Overlapping pair projectors on a star with five arms

Each site has d states, and Pᵢⱼ projects two sites on the pair state (i,j) = Σₖ|kk⟩/√d. Enclose the lowest eigenvalue E₀ of
  (a) H = −P₁₂ − P₁₃ − P₁₄ − P₁₅ − P₁₆, with d = 3
  (b) H = −3P₁₂ − 3P₁₃ − P₁₄ − P₁₅ − 3P₁₆, with d = 3
  (c) H = −P₁₂ − P₁₃ − P₁₄ − P₁₅ − P₁₆, with d = 4
  (d) H = −P₁₂ − P₁₃ − P₁₄ − 4P₁₅ − P₁₆, with d = 4

Bounds, including intermediate ones, are rounded outwards (lower ones down, upper ones up). Percentages come from the rounded numbers as printed.

(a) Giving each term its own lowest eigenvalue, E₀ ≥ −5. Two projectors that share a site obey PP′P = P/d², so their ranges overlap by 1/d. Divide each bond's coupling into weights w for its two ends. Around one site, Σ wP is then at most the top eigenvalue of the Gram matrix with diagonal w and other entries √(ww′)/d. That matrix is diagonal plus rank one, so a number λ, no less than any w, is at least that eigenvalue if Σ w/(dλ − (d − 1)w) ≤ 1. Split −H into the left sides of
  P₁₂ + P₁₃ + P₁₄ + P₁₅ + P₁₆ ≤ 7/3, as 1/5 + 1/5 + 1/5 + 1/5 + 1/5 = 1
So E₀ ≥ −7/3 ≥ −2.3334.

For an upper bound, take a + b + c with a = (1,2)(3,4)(5,6), b = (1,3)(2,4)(5,6), c = (1,4)(2,3)(5,6). Two such products, drawn together, form loops, and overlap by d^(loops − pairs). Pᵢⱼ multiplies that by 1 if i and j are an odd number of steps apart on a loop, by 1/d if an even number, and by 1/d² if on different loops. So
  ⟨a|H|a⟩ = −(1 + 4/9) = −13/9
  ⟨a|b⟩ = 1/3, ⟨a|H|b⟩ = −(1/3)(2 + 1/3 + 2/9) = −23/27
  ⟨a|c⟩ = 1/3, ⟨a|H|c⟩ = −(1/3)(2 + 1/3 + 2/9) = −23/27
  ⟨b|H|b⟩ = −(1 + 4/9) = −13/9
  ⟨b|c⟩ = 1/3, ⟨b|H|c⟩ = −(1/3)(2 + 1/3 + 2/9) = −23/27
  ⟨c|H|c⟩ = −(1 + 4/9) = −13/9
and ⟨H⟩ = [−13/9 + 2·(−23/27) + 2·(−23/27) − 13/9 + 2·(−23/27) − 13/9]/[1 + 2·(1/3) + 2·(1/3) + 1 + 2·(1/3) + 1] = −17/9 ≤ −1.8888.

Hence −2.3334 ≤ E₀ ≤ −1.8888, a gap of 33% of the trial energy's depth below the spectrum's mean (at −5/9). Numerically (uncertified) E₀ ≈ −2.3333, so the upper bound has all of the slack, but for rounding.

(b) Term by term, E₀ ≥ −11. Split −H into the left sides of
  3P₁₂ + 3P₁₃ + P₁₄ + P₁₅ + 3P₁₆ ≤ 5.49, as 3/10.47 + 3/10.47 + 1/14.47 + 1/14.47 + 3/10.47 ≤ 0.9979
So E₀ ≥ −5.49.

For an upper bound, take a + b + c with a = (1,2)(3,4)(5,6), b = (1,3)(2,4)(5,6), c = (1,6)(2,4)(3,5). So
  ⟨a|H|a⟩ = −(3 + 8/9) = −35/9
  ⟨a|b⟩ = 1/3, ⟨a|H|b⟩ = −(1/3)(6 + 1/3 + 4/9) = −61/27
  ⟨a|c⟩ = 1/9, ⟨a|H|c⟩ = −(1/9)(9 + 2/3) = −29/27
  ⟨b|H|b⟩ = −(3 + 8/9) = −35/9
  ⟨b|c⟩ = 1/3, ⟨b|H|c⟩ = −(1/3)(6 + 1/3 + 4/9) = −61/27
  ⟨c|H|c⟩ = −(3 + 8/9) = −35/9
and ⟨H⟩ = [−35/9 + 2·(−61/27) + 2·(−29/27) − 35/9 + 2·(−61/27) − 35/9]/[1 + 2·(1/3) + 2·(1/9) + 1 + 2·(1/3) + 1] = −617/123 ≤ −5.0162.

Hence −5.49 ≤ E₀ ≤ −5.0162, a gap of 12% of the trial energy's depth below the spectrum's mean (at −11/9). Numerically E₀ ≈ −5.4821, so the upper bound has 98% of the slack.

(c) Term by term, E₀ ≥ −5. Split −H into the left sides of
  P₁₂ + P₁₃ + P₁₄ + P₁₅ + P₁₆ ≤ 2, as 1/5 + 1/5 + 1/5 + 1/5 + 1/5 = 1
So E₀ ≥ −2.

For an upper bound, take a + b + c with a = (1,2)(3,4)(5,6), b = (1,3)(2,4)(5,6), c = (1,4)(2,3)(5,6). So
  ⟨a|H|a⟩ = −(1 + 4/16) = −5/4
  ⟨a|b⟩ = 1/4, ⟨a|H|b⟩ = −(1/4)(2 + 1/4 + 2/16) = −19/32
  ⟨a|c⟩ = 1/4, ⟨a|H|c⟩ = −(1/4)(2 + 1/4 + 2/16) = −19/32
  ⟨b|H|b⟩ = −(1 + 4/16) = −5/4
  ⟨b|c⟩ = 1/4, ⟨b|H|c⟩ = −(1/4)(2 + 1/4 + 2/16) = −19/32
  ⟨c|H|c⟩ = −(1 + 4/16) = −5/4
and ⟨H⟩ = [−5/4 + 2·(−19/32) + 2·(−19/32) − 5/4 + 2·(−19/32) − 5/4]/[1 + 2·(1/4) + 2·(1/4) + 1 + 2·(1/4) + 1] = −13/8 = −1.625.

Hence −2 ≤ E₀ ≤ −1.625, a gap of 29% of the trial energy's depth below the spectrum's mean (at −5/16). Numerically E₀ ≈ −2.0000, so the upper bound has all of the slack.

(d) Term by term, E₀ ≥ −8. Split −H into the left sides of
  P₁₂ + P₁₃ + P₁₄ + 4P₁₅ + P₁₆ ≤ 4.39, as 1/14.56 + 1/14.56 + 1/14.56 + 4/5.56 + 1/14.56 ≤ 0.9942
So E₀ ≥ −4.39.

For an upper bound, take a + b with a = (1,5)(2,3)(4,6), b = (1,5)(2,4)(3,6). So
  ⟨a|H|a⟩ = −(4 + 4/16) = −17/4
  ⟨a|b⟩ = 1/4, ⟨a|H|b⟩ = −(1/4)(4 + 4/16) = −17/16
  ⟨b|H|b⟩ = −(4 + 4/16) = −17/4
and ⟨H⟩ = [−17/4 + 2·(−17/16) − 17/4]/[1 + 2·(1/4) + 1] = −17/4 = −4.25.

Hence −4.39 ≤ E₀ ≤ −4.25, a gap of 3.7% of the trial energy's depth below the spectrum's mean (at −1/2). Numerically E₀ ≈ −4.3802, so the upper bound has 93% of the slack.